Contact forces on a line: energy bounds for AAAABB with masses 4 : 3

Particles on a continuous line, at zero total momentum, have H = Σpᵢ²/2mᵢ − Σgᵢⱼ δ(xᵢ − xⱼ), with ħ = 1, masses m_A = 4 and m_B = 3, and couplings g_AA = 0, g_AB = 4 and g_BB = 1. Like particles are bosons. Bound the bottom E of the spectrum of AAAABB, and test its stability.

Bounds given as decimals are rounded outwards (lower ones down, upper ones up), and decimal values of ε down. Percentages come from the printed numbers.

Pairs. If the kinetic energy is shared out as Σaᵢⱼpᵢⱼ², with pᵢⱼ conjugate to xᵢ − xⱼ, each attractive pair contributes at least −g²/4a. With μ the reduced mass, the naive a = 1/(10μ) drops the pairs' overall motion, and Hall and Post's a = (mᵢ + mⱼ)/(2μΣm) does not. Their optimized version also mixes spectators' momenta into each pᵢⱼ (particles are numbered alphabetically). Percentages are gaps to the best upper bound, relative to its size.
The attractive pairs AB and BB get a = (7/120, 1/15) and E ≥ 8 × (−480/7) − 15/4 = −15465/28 (228%), or a = (49/528, 1/11) and E ≥ 8 × (−2112/49) − 11/4 ≥ −347.6 (106%). With p₁₅ = (p₁ − p₅)/2 − (8/67)(p₂ + p₃ + p₄) − (3/134)p₆ and p₅₆ = (p₅ − p₆)/2, the shares can be a = (0.16276, 0.036298), rounded down, and E ≥ −203.5 (21%).

Orderings. Cut space into the orderings of the particles, and split each contact's g into shares y and y′ for the two orderings that meet there. In one ordering, give the particles numbers u that step up by y from left to right. Completing the squares |∂ᵢΨ + 2mᵢuᵢΨ|², with Σmu shifted to 0, absorbs those shares and leaves the energy ε = −2[Σmu² − (Σmu)²/Σm], so E ≥ min ε. One choice is y = g/2. Another is Barta's, 2mᵢuᵢ = −∂ᵢ ln ψ for ψ = exp(−Σκᵢⱼ|xᵢ − xⱼ|) with κ = μg, and then ε is ψ's local energy. Mirror images are counted together.
Here κ = 0 (AA), 48/7 (AB) and 3/2 (BB).
ordering | ε for y = g/2 | 2mu from ψ | its ε
AAAABB | −1977/44 | −96/7, −96/7, −96/7, −96/7, 363/14, 405/14 | −345.6
AAABAB | −2448/11 | −96/7, −96/7, −96/7, 171/14, 0, 405/14 | −234.9
AAABBA | −5865/44 | −96/7, −96/7, −96/7, 171/14, 213/14, 96/7 | −157.5
AABAAB | −2320/11 | −96/7, −96/7, −3/2, 0, 0, 405/14 | −186.9
AABABA | −4496/11 | −96/7, −96/7, −3/2, 0, 213/14, 96/7 | −109.5
AABBAA | −651/4 | −96/7, −96/7, −3/2, 3/2, 96/7, 96/7 | −94.8
ABAAAB | −1680/11 | −96/7, −213/14, 0, 0, 0, 405/14 | −201.6
ABAABA | −304 | −96/7, −213/14, 0, 0, 213/14, 96/7 | −3477/28
BAAAAB | −48 | −405/14, 0, 0, 0, 0, 405/14 | −279.0
Halving is limited by AABABA, where u = (0, 0, 2, 4, 6, 8) and E ≥ −2[440 − 72²/22] = −4496/11 (142%). Barta's choice is limited by AAAABB, and gives E ≥ −345.6 (105%).

Best shares. Maximizing min ε, with y + y′ ≥ g at each contact, is a convex problem, whose solution is rounded here. The last column compares its multipliers with the orderings' probabilities in the best one-term trial state, each rounded so that they add up to 1.
ordering | y | ε | probability
AAAABB | 0, 0, 0, 4.21, 0.5 | −174.4 | 0.104 / 0.068
AAABAB | 0, 0, 2.75, −0.21, 3.09 | −173.9 | 0.127 / 0.103
AAABBA | 0, 0, 3.2, 0.5, 0.91 | −174.4 | 0.136 / 0.152
AABAAB | 0, 1.43, 1.25, 0, 3.42 | −174.3 | 0.139 / 0.128
AABABA | 0, 1.73, 0.8, 1.92, 0.58 | −174.1 | 0.151 / 0.189
AABBAA | 0, 2.08, 0.5, 2.08, 0 | −174.5 | 0.073 / 0.094
ABAAAB | 0.19, 2.57, 0, 0, 3.63 | −174.1 | 0.136 / 0.128
ABAABA | 0.37, 2.27, 0, 2.27, 0.37 | −173.4 | 0.077 / 0.094
BAAAAB | 3.81, 0, 0, 0, 3.81 | −174.2 | 0.057 / 0.044
So E ≥ −174.5, and with six decimals in y, E ≥ −174.2 (3.3%, 0.1 s).

Upper bounds. The state exp(−Σ c × gap between neighbours) is continuous if each rate c depends only on the two groups that the gap separates, and an ordering then has weight Π1/c, as does its mirror image.
Barta's ψ has c = 96/7 (A|AAABB), 405/14 (B|AAAAB), 192/7 (AA|AABB), 405/14 (AB|AAAB), 384/7 (BB|AAAA), 288/7 (AAA|ABB) and 405/14 (AAB|AAB), and the weighted mean of its unrounded ε gives E ≤ −159.5. Rates (17, 25, 31, 31, 47, 41, 33) give −167.4, and a sum of six such terms gives −168.6 (5.0 s).

Result. The same method bounds the fragments, whose energies are the break-up thresholds. For the whole cluster, −174.2 ≤ E ≤ −168.6. The thresholds obey E(AAABB) ≥ −122.4, E(AABB) + E(AA) ≥ −74.8, E(AAAAB) ≥ −67.3 and E(AAAB) + E(AB) ≥ −61.9, and the rest are no lower than the last, so AAAABB is stable by at least 46.